An off-centre donor in a parabolic wire and a parallel magnetic field

The confinement has ω_x = 0.25 and ω_y = 0.25, and B = 0.5 lies along z. In effective atomic units and without spin, H = ½(p + A)² + 0.03125(x − 1)² + 0.03125y² − 1/r, with A = (−0.25y, 0.25x, 0). Enclose E, the lowest level with odd parity under z → −z, in the 3D continuum.

Bounds, including intermediate ones, are rounded outwards (lower ones down, upper ones up). Gaps and percentages come from the printed numbers.

Expanded, H = H₀ − 1/r with H₀ = ½p² + 0.0625ρ² − 0.0625x + 0.25L_z + 0.03125, where ρ² = x² + y². Its normal modes have Ω⁴ − 0.375Ω² + 1/256 = 0, or Ω = 0.1036 and 0.6036, and motion along z is free. So its spectrum in the sector starts at E₀ ≈ 0.3536.

By the diamagnetic inequality in the half-space z > 0, 0.315(p + A)² − 1/r ≥ −0.125/0.63. The rest of H is at least 0.1779, so E ≥ −0.0206. Giving 0.19p² to the attraction puts its level n = 2 at −0.125/0.38. Then H₀ − 0.19p² has Ω⁴ − 0.28Ω² + 0.000225 = 0, or Ω = 0.02839 and 0.5284; and a classical minimum of −19/384, so it's at least 0.2289. Together, E ≥ −0.1001. From above, the trial function r e^(−λr) with nℓ, m = 2p, 0 has ⟨H⟩ = 0.5λ² − 0.5λ + 0.03125 + 0.1875/λ², and λ = 0.94 gives E ≤ 0.2153.

To prove E ≥ ε, show that H − ε has no negative eigenvalue. For a share t of the kinetic energy, write H − ε = [t(p² + λ²)/2 − 1/r] + W. The bracket is diagonal in the Sturmians, which are Coulomb functions with the common exponent λ and ⟨1/r⟩ = 1. Its entries are tλn − 1, with n = radial nodes + ℓ + 1, so only the first few are negative. If W ≥ 0, then W ≥ WP(PWP)⁻¹PW for any projector P (Aronszajn), and with P on a few Sturmians that leaves a finite matrix. For one function φ, with w = ⟨s, Wφ⟩ on each Sturmian s, the determinant changes sign, so that one negative eigenvalue is lifted, if ⟨φ, Wφ⟩ + Σw²/(tλn − 1) < 0. Sturmians left out of a table have w = 0.

Take t = 0.34, λ = 1.1 and ε = 0.048. Then H₀ − 0.17p² has Ω⁴ − 0.29Ω² + 0.0004 = 0, or Ω = 0.037228 and 0.53723; and a classical minimum of −17/512, so it's at least 0.25402. That is at least ε + tλ²/2 = 0.2537, so W ≥ 0. For the single Sturmian φ with nℓ, m = 2p, 0, which L_z annihilates,
  Wφ = [1.452/r − 0.62175 + 0.0625ρ² − 0.0625x]φ.
The table has each operator's element between s and φ at λ = 1. By scaling, w is their sum with the weights −0.62175/1.1 ≈ −0.56523, 0.0625/1.1³ ≈ 0.046957 and −0.0625/1.1² ≈ −0.051653, plus 1.452 for s = φ.
s (nℓ, m) | overlap | ρ² | x | w | tλn − 1 | w²/(tλn − 1)
2p, 0 | 2 | 6 | 0 | 0.6033 | −0.252 | −1.444
3p, 0 | −1 | −9 | 0 | 0.1426 | 0.122 | 0.1667
3d, 1 | 0 | 0 | −3√2/2 | 0.1096 | 0.122 | 0.09846
3d, −1 | 0 | 0 | 3√2/2 | −0.1096 | 0.122 | 0.09846
4p, 0 | 0 | 9√10/5 | 0 | 0.2673 | 0.496 | 0.1441
4d, 1 | 0 | 0 | √3/2 | −0.04473 | 0.496 | 0.0040
4d, −1 | 0 | 0 | −√3/2 | 0.04473 | 0.496 | 0.0040
4f, 0 | 0 | −12√10/5 | 0 | −0.3564 | 0.496 | 0.2561
5p, 0 | 0 | −3√5/5 | 0 | −0.06300 | 0.87 | 0.0046
5f, 0 | 0 | 6√5/5 | 0 | 0.1260 | 0.87 | 0.01825
The last column and ⟨φ, Wφ⟩ = 0.6033 add up to −0.046 < 0. That lifts the bracket's only negative entry, so E ≥ 0.048.

Now P takes all Sturmians with n ≤ N. The upper bound is Rayleigh–Ritz's in the same shells, with its own λ, and both are checked in interval arithmetic.
N | functions | λ | t | lower | upper | gap/binding | seconds, given λ
2 | 1 | 1.1 | 0.34 | 0.048 | 0.216 | 0.73 | 0.01
3 | 4 | 1.4 | 0.23 | 0.067 | 0.184 | 0.51 | 0.01
4 | 10 | 1.2 | 0.26 | 0.097 | 0.145 | 0.21 | 0.01
6 | 35 | 1.2 | 0.24 | 0.1158 | 0.1291 | 0.058 | 0.02
8 | 84 | 1.5 | 0.17 | 0.1217 | 0.1254 | 0.016 | 0.04
11 | 220 | 1.5 | 0.169 | 0.12375 | 0.12424 | 0.0021 | 0.4
15 | 560 | 1.5 | 0.169 | 0.124045 | 0.124087 | 1.8e-4 | 3
With E₀ ≈ 0.3535534, the binding energy obeys 0.229466 ≤ E₀ − E ≤ 0.229509, and relative gaps use its lower end. The earlier lower bounds fall short of the best upper one by 63% (diamagnetic inequality), 97.7% (shared kinetic energy) and 33% (one-function projection).

Keeping only the lowest angular momenta, at N = 11 and the same λ, with t searched afresh:
max ℓ | its weight in ψ at N = 15 (uncertified) | lower | upper
1 | 0.8037 | 0.038 | 0.192
2 | 0.0738 | 0.073 | 0.174
3 | 0.0885 | 0.104 | 0.140
4 | 0.0161 | 0.112 | 0.1338
5 | 0.0117 | 0.1187 | 0.1281

The best Ritz function's moments (uncertified), with the first trial's in brackets, are ⟨1/r⟩ ≈ 0.366 (0.470), ⟨x²⟩ ≈ 1.64 (1.70), ⟨y²⟩ ≈ 1.22 (1.70), ⟨z²⟩ ≈ 10.3 (5.09), ⟨x⟩ ≈ 0.613 (0) and ⟨L_z⟩ ≈ −0.0957 (0).

Other levels, bounded the same way:
sector | level | lower | upper | level − E ≥ | ≤
even in z | 1 | −0.37677 | −0.37675 | −0.50086 | −0.50079

Varying B:
B | E₀ | binding at least | at most
0.175 | 0.2649 | 0.21687 | 0.21690
0.35 | 0.3052 | 0.22297 | 0.22304
0.5 | 0.3536 | 0.22946 | 0.22951
0.7 | 0.4301 | 0.23816 | 0.23856